A particle in a wavy disc with the harmonics 3 and 6

A hard wall follows (ρ cos t, ρ sin t), with ρ = 1 + 0.1 cos 3t + 0.05 cos 6t. Bound the lowest eigenvalue λ of the continuum −∇² inside.

Bounds, including those on the sums u and v, are rounded outwards (lower ones down, upper ones up). Percentages come from the printed bounds.

The area is 1.00625π, so Faber–Krahn gives λ ≥ 5.747. In polar coordinates, these two sums solve −∇²ψ = k²ψ exactly, for k = 2.43 and 2.47:

u = J₀(2.43r) + 0.52 J₃(2.43r) cos 3θ + 15 J₆(2.43r) cos 6θ − 1500 J₉(2.43r) cos 9θ
v = J₀(2.47r) + 0.48 J₃(2.47r) cos 3θ + 14 J₆(2.47r) cos 6θ − 1300 J₉(2.47r) cos 9θ

Along the part of the wall that symmetry doesn't repeat, with each term rounded to three decimals and left out if that gives zero:

t | r | u on the wall | v on the wall
0° | 1.150 | −0.183 + 0.141 + 0.117 − 0.069 = 0.006 | −0.201 + 0.134 + 0.119 − 0.069 = −0.017
10° | 1.112 | −0.143 + 0.115 + 0.049 = 0.021 | −0.162 + 0.109 + 0.049 = −0.004
20° | 1.025 | −0.044 + 0.056 − 0.031 + 0.025 = 0.006 | −0.064 + 0.053 − 0.032 + 0.025 = −0.018
30° | 0.950 | 0.051 − 0.041 = 0.010 | 0.031 − 0.042 = −0.011
40° | 0.925 | 0.084 − 0.044 − 0.017 − 0.010 = 0.013 | 0.064 − 0.043 − 0.018 − 0.010 = −0.007
50° | 0.938 | 0.066 − 0.079 + 0.019 = 0.006 | 0.046 − 0.076 + 0.019 = −0.011
60° | 0.950 | 0.051 − 0.094 + 0.041 + 0.013 = 0.011 | 0.031 − 0.090 + 0.042 + 0.013 = −0.004

A fine grid with a bound on the second derivative proves u ≥ 0.0046 and v ≤ −0.0035 on the whole wall. As v(0) = 1, a nodal domain of v lies inside, so λ ≤ 2.47² = 6.1009. If u were negative somewhere inside, that nodal domain would have the level 2.43², and so by Faber–Krahn an area of at least 0.9793π. For r ≤ 0.2, |Jₘ(x)| ≤ (x/2)ᵐ/m! gives u ≥ J₀(0.486) − 0.002 > 0. The remaining area 0.96625π is too small. So u is positive, and by Barta λ ≥ 2.43² = 5.9049. Linear programs for the coefficients, which must leave a margin for the gaps in the grid, give:

highest order | lower | upper | gap/upper | time
0 | 4.37 | 6.76 | 35% | 0.2 s
3 | 5.50 | 6.41 | 14% | 0.3 s
6 | 5.78 | 6.23 | 7.2% | 0.4 s
12 | 5.966 | 6.038 | 1.2% | 0.5 s
21 | 5.996 | 6.009 | 0.22% | 0.5 s
33 | 6.0000 | 6.0044 | 0.073% | 1.1 s

The best lower bound, 6.0000, beats Faber–Krahn by 4.4%.